Cluster expansion of a lattice gas on the pyrochlore lattice: how to share the energy among clusters

The infinite pyrochlore lattice has sites (0,0,0), (1,1,0), (1,0,1), (0,1,1), repeated with periods (2,2,0), (2,0,2) and (0,2,2), with metric R² = x² + y² + z². Each site has an occupation n = 0 or 1, and H = Σ V nᵢnⱼ + Σ W nᵢnⱼnₖ + Σ Y nᵢnⱼnₖnₗ − Σ μ nᵢ, counting each pair once, with couplings labelled by symmetry class. W₁ acts on every image of the equilateral triangle (0,0,0), (1,1,0), (1,0,1) (2 per site). W₂ acts on every image of the triangle (−1,−1,0), (0,0,0), (1,0,1) (6 per site). W₃ acts on every image of the straight row (0,0,0), (1,1,0), (2,2,0) (3 per site). Y acts on every image of the regular tetrahedron (0,0,0), (1,1,0), (1,0,1), (0,1,1) (1/2 per site).

class | R² | example | pairs per site
1 | 2 | (0,0,0) to (1,1,0) | 3
2 | 6 | (0,0,0) to (2,−1,1) | 6

Bound the ground-state energy per site, E₀, for (V₁, V₂, W₁, W₂, W₃, Y, μ) = (3, 1, 1, 1, −1, 1, 23), (4, −1, −1, 1, 1, −1, 23) and (6, 2, −3, −1, 1, −2, 14).

With spatial averages θ = ⟨n⟩, P = ⟨nᵢnⱼ⟩, T = ⟨nᵢnⱼnₖ⟩ and U = ⟨nᵢnⱼnₖnₗ⟩, the energy per site is E = 3V₁P₁ + 6V₂P₂ + 2W₁T₁ + 6W₂T₂ + 3W₃T₃ + (1/2)YU − μθ. If a cluster's energy ε averages to E over its symmetry images, then E₀ ≥ min ε. Equal shares divide each coefficient by the number of such terms in the cluster. Optimized shares, from a linear program, move weight between terms that are congruent under the lattice's symmetries. Consistent marginals also allow differences of congruent products that are not in H, which average to zero too. Every bound is checked exactly on all states. The clusters need not be nested, and a site's letter also stands for its value.

sites | cluster | terms in θ, P₁, P₂, T₁, T₂, T₃, U | states up to symmetry
7 | a (2,1,−1), b (1,2,−1), c (0,0,0), d (1,1,0), e (2,2,0), f (1,0,1), g (0,1,1) | 7, 12, 6, 8, 6, 3, 2 | 26
8 | a (−1,−1,0), b (0,0,0), c (1,1,0), d (2,2,0), e (2,−1,1), f (1,0,1), g (0,1,1), k (−1,2,1) | 8, 10, 8, 4, 8, 4, 1 | 55
10 | a (2,1,−1), b (1,2,−1), c (0,0,0), d (1,1,0), e (2,2,0), f (2,−1,1), g (1,0,1), k (0,1,1), l (1,−1,2), m (2,0,2) | 10, 18, 12, 12, 12, 6, 3 | 312
13 | a (0,−2,−2), b (−2,0,−2), c (0,−1,−1), d (−1,0,−1), e (−2,−2,0), f (−1,−1,0), g (0,0,0), k (1,1,0), l (2,2,0), m (1,0,1), o (0,1,1), p (2,0,2), r (0,2,2) | 13, 18, 18, 8, 18, 9, 2 | 860

The 7-site cluster can be checked by hand. The table below lists its states up to symmetry, with their sums of the terms in θ, P₁, P₂, T₁, T₂, T₃, U, and their energies.
For (3, 1, 1, 1, −1, 1, 23), equal shares for (θ, P₁, P₂, T₁, T₂, T₃, U) are (−23/7, 3/4, 1, 1/4, 1, −1, 1/4), which gives ε₁ ≥ −135/14. Adding (1/28)(a + b + c + e + f + g) − (3/14)d, which averages to 0, gives ε₁′ ≥ −19/2.
For (4, −1, −1, 1, 1, −1, 23), equal shares are (−23/7, 1, −1, −1/4, 1, 1, −1/4), which gives ε₂ ≥ −283/14. Adding (9/7)(ab + ae + be + cf + cg + fg) − (9/7)(ad + bd + cd + de + df + dg), which averages to 0, gives ε₂′ ≥ −25/2.
For (6, 2, −3, −1, 1, −2, 14), equal shares are (−2, 3/2, 2, −3/4, −1, 1, −1/2), which gives ε₃ ≥ −4. Adding (1/4)(a + b + c + e + f + g) − (3/2)d − (1/4)(ab + ae + be + cf + cg + fg) + (1/4)(ad + bd + cd + de + df + dg), which averages to 0, gives ε₃′ ≥ −7/2.

abcdefg | sums of its terms | 28ε₁ | 4ε₁′ | 28ε₂ | 28ε₂′ | 4ε₃ | 4ε₃′
0000000 | 0, 0, 0, 0, 0, 0, 0 | 0 | 0 | 0 | 0 | 0 | 0
0000001 | 1, 0, 0, 0, 0, 0, 0 | −92 | −13 | −92 | −92 | −8 | −7
0000011 | 2, 1, 0, 0, 0, 0, 0 | −163 | −23 | −156 | −120 | −10 | −9
0000101 | 2, 0, 1, 0, 0, 0, 0 | −156 | −22 | −212 | −212 | −8 | −6
0000111 | 3, 1, 2, 0, 0, 0, 0 | −199 | −28 | −304 | −268 | −2 | 0
0001000 | 1, 0, 0, 0, 0, 0, 0 | −92 | −14 | −92 | −92 | −8 | −14
0001001 | 2, 1, 0, 0, 0, 0, 0 | −163 | −24 | −156 | −192 | −10 | −14
0001011 | 3, 3, 0, 1, 0, 0, 0 | −206 | −30 | −199 | −235 | −9 | −12
0001101 | 3, 2, 1, 0, 1, 0, 0 | −178 | −26 | −220 | −292 | −8 | −10
0001111 | 4, 4, 2, 1, 2, 0, 0 | −165 | −24 | −263 | −335 | −3 | −4
0010011 | 3, 3, 0, 1, 0, 0, 0 | −206 | −29 | −199 | −91 | −9 | −9
0010100 | 2, 0, 0, 0, 0, 0, 0 | −184 | −26 | −184 | −184 | −16 | −14
0010101 | 3, 1, 1, 0, 0, 0, 0 | −227 | −32 | −276 | −240 | −10 | −8
0010111 | 4, 3, 2, 1, 0, 0, 0 | −242 | −34 | −347 | −239 | −1 | 0
0011011 | 4, 6, 0, 4, 0, 0, 1 | −207 | −30 | −235 | −235 | −10 | −13
0011100 | 3, 2, 0, 0, 0, 1, 0 | −262 | −38 | −192 | −264 | −8 | −10
0011101 | 4, 4, 1, 1, 1, 1, 0 | −249 | −36 | −235 | −307 | −3 | −4
0011111 | 5, 7, 2, 4, 2, 1, 1 | −194 | −28 | −271 | −307 | 0 | −1
0100111 | 4, 2, 3, 0, 0, 0, 0 | −242 | −34 | −396 | −324 | 4 | 6
0101111 | 5, 6, 3, 2, 3, 1, 0 | −180 | −26 | −278 | −350 | 6 | 6
0110110 | 4, 2, 2, 0, 0, 0, 0 | −270 | −38 | −368 | −296 | −4 | −2
0110111 | 5, 4, 4, 1, 0, 0, 0 | −257 | −36 | −467 | −323 | 13 | 14
0111110 | 5, 6, 2, 2, 2, 2, 0 | −264 | −38 | −250 | −322 | 6 | 6
0111111 | 6, 9, 4, 5, 4, 2, 1 | −153 | −22 | −286 | −322 | 13 | 13
1110111 | 6, 6, 6, 2, 0, 0, 0 | −244 | −34 | −566 | −350 | 30 | 30
1111111 | 7, 12, 6, 8, 6, 3, 2 | −70 | −10 | −294 | −294 | 24 | 24

For (3, 1, 1, 1, −1, 1, 23), take particles only where x ≡ 0 mod 2 (4-site cell, space group Imma). Its moments (θ, P₁, P₂, T₁, T₂, T₃, U) are (1/2, 1/6, 1/6, 0, 0, 1/6, 0), so E₀ ≤ −19/2. The table gives a lowest state of each cluster under equal shares, and its lower bounds. Gaps, in brackets, are relative to the ordering energy (a uniformly random configuration’s energy minus this one’s), −227/32 + 19/2 = 77/32. Consistent marginals gain nothing over optimized shares on these clusters.

sites | lowest state | equal | optimized
7 | 0110110 | −135/14 (5.9%) | −19/2
8 | 10011111 | −261/20 (148%) | −19/2
10 | 1100110111 | −323/30 (53%) | −19/2
13 | 1100111110011 | −530/39 (170%) | −19/2

So E₀ = −19/2. On 7 sites equal shares pick 0110110, which, averaged over the cluster's symmetries, gives ⟨d⟩ = 0 but ⟨a⟩ = 2/3, although these are congruent.

For (4, −1, −1, 1, 1, −1, 23), take vacancies only at (0,0,0), (3,2,1), (1,3,2), (2,1,3), with periods (4,0,0), (0,4,0), (0,0,4) (16-site cell, space group P4₃32). Its moments are (3/4, 1/2, 5/8, 1/4, 3/8, 1/4, 0), so E₀ ≤ −25/2. Gaps, in brackets, are relative to the ordering energy, −293/32 + 25/2 = 107/32. Consistent marginals gain nothing over optimized shares on these clusters.

sites | lowest state | equal | optimized
7 | 1110111 | −283/14 (231%) | −25/2
8 | 10011111 | −303/20 (79%) | −25/2
10 | 1110110111 | −271/15 (166%) | −25/2
13 | 1101110011111 | −625/39 (105%) | −25/2

So E₀ = −25/2. On 7 sites equal shares pick 1110111, which gives ⟨ad⟩ = 0 but ⟨ab⟩ = 1.

For (6, 2, −3, −1, 1, −2, 14), take particles only where x − y + z ≡ 2 mod 4 (4-site cell, space group R-3m). Its moments are (1/4, 0, 0, 0, 0, 0, 0), so E₀ ≤ −7/2. Gaps, in brackets, are relative to the ordering energy, −11/16 + 7/2 = 45/16. Consistent marginals gain nothing over optimized shares on these clusters.

sites | lowest state | equal | optimized
7 | 0010100 | −4 (18%) | −7/2
8 | 10011001 | −7 (124%) | −7/2
10 | 0010100001 | −21/5 (25%) | −7/2
13 | 1100101010011 | −98/13 (144%) | −7/2

So E₀ = −7/2.

The linear programs for the two largest clusters took 0.1 s on 10 sites and 0.3 s on 13 sites.